Casimir inequalities for a spin-(3/2, 1, ½) Heisenberg strip with three sites and three triangles per cell

Each cell n ∈ ℤ has spins aₙ, bₙ and cₙ of lengths 3/2, 1 and ½ (ħ = 1), and

H = Σₙ [aₙ·bₙ + aₙ·cₙ + cₙ·aₙ₊₁ + aₙ·aₙ₊₁ + bₙ·cₙ + cₙ·bₙ₊₁].

Bound the ground-state energy per cell, e, in exact rationals by adding angular momenta.

Bounds and percentage ranges are rounded outwards (lower ends down, upper ends up), but a fraction's decimal after ≈ is rounded to the nearest. The gap and percentages come from the printed bounds.

Averaged over n, let x = ⟨aₙ·bₙ⟩, y = ⟨aₙ·cₙ + cₙ·aₙ₊₁⟩/2, z = ⟨aₙ·aₙ₊₁⟩ and u = ⟨bₙ·cₙ + cₙ·bₙ₊₁⟩/2, so that e = x + 2y + z + 2u. A block here is two groups of spins, with one coupling inside each and one between them. The pairs in a group of total length A add up to [A(A + 1) − Σs(s + 1)]/2, and groups of lengths A ≥ B have a scalar product in [−B(A + 1), AB]. A block's lowest level, averaged over its images under the lattice's symmetries, is a linear inequality on the means, and a linear program combines these.

Single bonds give x ≥ −5/2, y ≥ −5/4, z ≥ −15/4 and u ≥ −1, so e ≥ −5/2 − 5/2 − 15/4 − 2 = −43/4 = −10.75.

Blocks of three spins:
- With b₁ + c₁ of length ½ or 3/2, 3 a₁·(b₁ + c₁) + 5 b₁·c₁ is at least −15/4 − 5 = −35/4 or −45/4 + 5/2 = −35/4, so 3x + 3y + 5u ≥ −35/4 (the last optimum had −65/4).
- (a₁ + c₁ + a₂)² ≥ 3/4 (spin ½ or more) puts its three pairs' sum at or above (3/4 − 2×15/4 − 3/4)/2, so 2y + z ≥ −15/4 (was −25/4).
- a₂·(a₁ + a₃) ≥ −3/2×(3 + 1), so z ≥ −3 (was −15/4).
- c₁·(b₁ + b₂) ≥ −½×(2 + 1), so u ≥ −3/4 (was −1).
Then e = (1/3)(3x + 3y + 5u) + (1/2)(2y + z) + (1/2)z + (1/3)u ≥ −35/12 − 15/8 − 3/2 − 1/4 = −157/24 ≈ −6.5417. An optimal point is x = −31/24, y = −3/8, z = −3, u = −3/4.

Blocks of four spins:
- With a₁ + c₁ of length 1 or 2, 4 (a₁ + c₁)·(b₁ + a₂) + 7 a₁·c₁ is at least −14 − 35/4 = −91/4 or −28 + 21/4 = −91/4, so 4x + 11y + 4z + 4u ≥ −91/4 (was −583/24).
- a₂·(a₁ + b₂ + a₃) ≥ −3/2×(4 + 1), so x + 2z ≥ −15/2.
Then e = (1/6)(4x + 11y + 4z + 4u) + (1/18)(3x + 3y + 5u) + (1/6)(x + 2z) + (19/18)u ≥ −91/24 − 35/72 − 5/4 − 19/24 = −455/72 ≈ −6.3194. An optimal point is x = −163/108, y = −17/108, z = −647/216, u = −3/4. Such blocks of five or six gain nothing in x, y, z and u alone.

Bring in the uncoupled p = ⟨aₙ·bₙ₊₁ + bₙ·aₙ₊₁⟩/2 and q = ⟨bₙ·bₙ₊₁⟩, which must cancel in the end:
- With a₁ + b₁ + a₂ + b₂ of length 0, 1, 2, 3, 4 or 5, 4 c₁·(a₁ + b₁ + a₂ + b₂) + a₁·b₁ + a₁·a₂ + a₁·b₂ + b₁·a₂ + b₁·b₂ + a₂·b₂ is at least −23/4, −35/4, −35/4, −31/4, −23/4 or −11/4, so 2x + 8y + z + 8u + 2p + q ≥ −35/4.
- With a₂ + b₂ of length ½, 3/2 or 5/2, −3 b₁·(a₂ + b₂) + 2 a₂·b₂ is at least −3/2 − 5 = −13/2, −9/2 − 2 = −13/2 or −15/2 + 3 = −9/2, so 2x − 3p − 3q ≥ −13/2.
- b₁·a₂ ≤ 1×3/2, so p ≤ 3/2.
Then e = (1/4)(2x + 8y + z + 8u + 2p + q) + (1/3)(x + 2z) + (1/12)(2x − 3p − 3q) + (1/12)z − (1/4)p ≥ −35/16 − 5/2 − 13/24 − 1/4 − 3/8 = −281/48 ≈ −5.8542. An optimal point is x = −3/2, y = −41/192, z = −3, u = −89/192, p = 3/2, q = −1/3.

Bring in the uncoupled r = ⟨aₙ·cₙ₊₁ + cₙ·aₙ₊₂⟩/2 and t = ⟨aₙ·aₙ₊₂⟩, which must cancel in the end:
- With a₁ + c₁ + b₂ + a₃ of length ½, 3/2, 5/2, 7/2 or 9/2, 3 a₂·(a₁ + c₁ + b₂ + a₃) + a₁·c₁ + a₁·b₂ + a₁·a₃ + c₁·b₂ + c₁·a₃ + b₂·a₃ is at least −17/2, −29/2, −33/2, −35/2 or −35/2, so 3x + 4y + 6z + u + 2p + r + t ≥ −35/2.
- Of the 10 choices of length for a₁ + b₂ + a₃ and c₁ + a₂, 4 (c₁ + a₂)·(a₁ + b₂ + a₃) + a₁·b₂ + a₁·a₃ + b₂·a₃ + 10 c₁·a₂ is least at (3, 1), (4, 1) and (4, 2), the first giving −16 + 5/4 − 25/2 = −109/4, so 4x + 14y + 8z + 4u + 2p + 4r + t ≥ −109/4.
- With b₁ + a₂ and c₁ + b₂ of lengths (½, ½), (½, 3/2), (3/2, ½), (3/2, 3/2), (5/2, ½) or (5/2, 3/2), 15 (b₁ + a₂)·(c₁ + b₂) + 3 b₁·a₂ + 35 c₁·b₂ is at least −215/4, −35/4, −227/4, −167/4, −227/4 or −227/4, so 15x + 15y + 50u + 3p + 15q ≥ −227/4.
- With b₁ + c₁ of length ½ or 3/2, −a₂·(b₁ + c₁) + b₁·c₁ is at least −3/4 − 1 = −7/4 or −9/4 + 1/2 = −7/4, so −y + u − p ≥ −7/4.
- With c₁ + b₂ of length ½ or 3/2, −a₃·(c₁ + b₂) + c₁·b₂ is at least −3/4 − 1 = −7/4 or −9/4 + 1/2 = −7/4, so u − p − r ≥ −7/4.
- a₁·a₃ ≤ 3/2×3/2, so t ≤ 9/4.
Then e = (87/677)(2x + 8y + z + 8u + 2p + q) + (199/2031)(3x + 4y + 6z + u + 2p + r + t) + (24/677)(4x + 14y + 8z + 4u + 2p + 4r + t) + (6/677)(15x + 15y + 50u + 3p + 15q) + (59/677)(2x − 3p − 3q) + (100/2031)(−y + u − p) + (487/2031)(u − p − r) − (271/2031)t ≥ −3045/2708 − 6965/4062 − 654/677 − 681/1354 − 767/1354 − 175/2031 − 3409/8124 − 813/2708 = −15383/2708 ≈ −5.6806. An optimal point is x = −2575/1354, y = −233/2708, z = −7147/2708, u = −655/1354, p = 1831/1354, q = −307/677, r = −233/2708, t = 9/4.

All two-group blocks of up to six among seven consecutive spins (ordered a₁, b₁, c₁, a₂, …), with 13 unknowns, give e ≥ −5.6274 from 12 inequalities, a separate certificate that is not printed. The uncoupled p, q, r and t were picked with hindsight, by trying subsets of the means in this program's certificate.

From above, take products of blocks in which two groups at full length are coupled to their least total spin. The projection theorem gives the moments, and a bond between blocks has their product. Periods of 1, 2 and 3 cells were searched.
- Single spins, repeated every two cells: point a₁, c₁, b₂, c₂ up and b₁, a₂ down. Then x = −3/2, y = (−2×3/4 + 2×3/4)/4 = 0, z = −9/4 and u = (−2×1/2 + 2×1/2)/4 = 0, so e ≤ −15/4 = −3.75.
- Pairs, repeated every two cells: couple b₁ with c₁ to total spin ½, pointing down, so that ⟨b₁·c₁⟩ = −1, ⟨bᶻ₁⟩ = −2/3 and ⟨cᶻ₁⟩ = 1/6; likewise b₂ with c₂, pointing up; point a₁ up and a₂ down. Then x = −1, y = (−2×1/4 + 2×1/4)/4 = 0, z = −9/4 and u = (−2×1 + 2×1/9)/4 = −4/9, so e ≤ −149/36 ≈ −4.1389.
- Up to four spins, repeated every two cells: couple b₁ + a₂ (spin 5/2) with c₁ to total spin 2, pointing down, so that ⟨b₁·c₁⟩ = −7/10, ⟨c₁·a₂⟩ = −21/20, ⟨bᶻ₁⟩ = −14/15, ⟨aᶻ₂⟩ = −7/5 and ⟨cᶻ₁⟩ = 1/3; likewise b₂ + a₃ with c₂, pointing up. Then x = −98/75, y = (−2×21/20 + 2×7/15)/4 = −7/24, z = −49/25 and u = (−2×7/10 + 2×14/45)/4 = −7/36, so e ≤ −763/180 ≈ −4.2389.

Numerically, weighted clusters of 8 spins certify e ≥ −5.365 (0.3 s for the best cluster tried), and a matrix-product state of bond dimension 32 certifies e ≤ −5.123 (2 s). The gap between the rational bounds −5.6274 (from all two-group blocks) and −763/180 is 1.39, about 27% of |e| ≈ 5.123. By the numerical bounds, the rational lower bound's own error is 18 to 37% of that gap.

The matrix-product state has x = −1.558, y = −0.081, z = −2.527, u = −0.438, p = 1.132, q = −0.371, r = −0.003 and t = 1.756 (uncertified). Its excess over −15383/2708, which includes its own error, is the sum of each inequality's slack times its multiplier:

inequality | slack | multiplier | product
2x + 8y + z + 8u + 2p + q ≥ −35/4 | 0.848 | 87/677 | 0.109
3x + 4y + 6z + u + 2p + r + t ≥ −35/2 | 0.919 | 199/2031 | 0.090
4x + 14y + 8z + 4u + 2p + 4r + t ≥ −109/4 | 1.924 | 24/677 | 0.068
15x + 15y + 50u + 3p + 15q ≥ −227/4 | 8.096 | 6/677 | 0.072
2x − 3p − 3q ≥ −13/2 | 1.101 | 59/677 | 0.096
−y + u − p ≥ −7/4 | 0.261 | 100/2031 | 0.013
u − p − r ≥ −7/4 | 0.183 | 487/2031 | 0.044
t ≤ 9/4 | 0.494 | 271/2031 | 0.066

These products, from the rounded means, add up to 0.558.

With coupling J on the u bonds, e = x + 2y + z + 2Ju. Keep to coupled pairs. Other blocks then matter too:
- b₁·c₁ ≤ ½×1, so u ≤ 1/2.
- With a₁ + c₁ of length 1 or 2, 2 b₁·(a₁ + c₁) + a₁·c₁ is at least −4 − 5/4 = −21/4 or −6 + 3/4 = −21/4, so 2x + y + 2u ≥ −21/4.

J | optimal x, y, z, u | e ≥
0 to 4/11 | −5/2, −19/44, −5/2, 1/2 | −129/22 + J
4/11 to 17/40 | −5/2, −1/4, −5/2, 0 | −11/2
17/40 to 17/36 | −38/17, −13/68, −179/68, −5/17 | −21/4 − (10/17)J
17/36 to 4 | −163/108, −17/108, −647/216, −3/4 | −347/72 − (3/2)J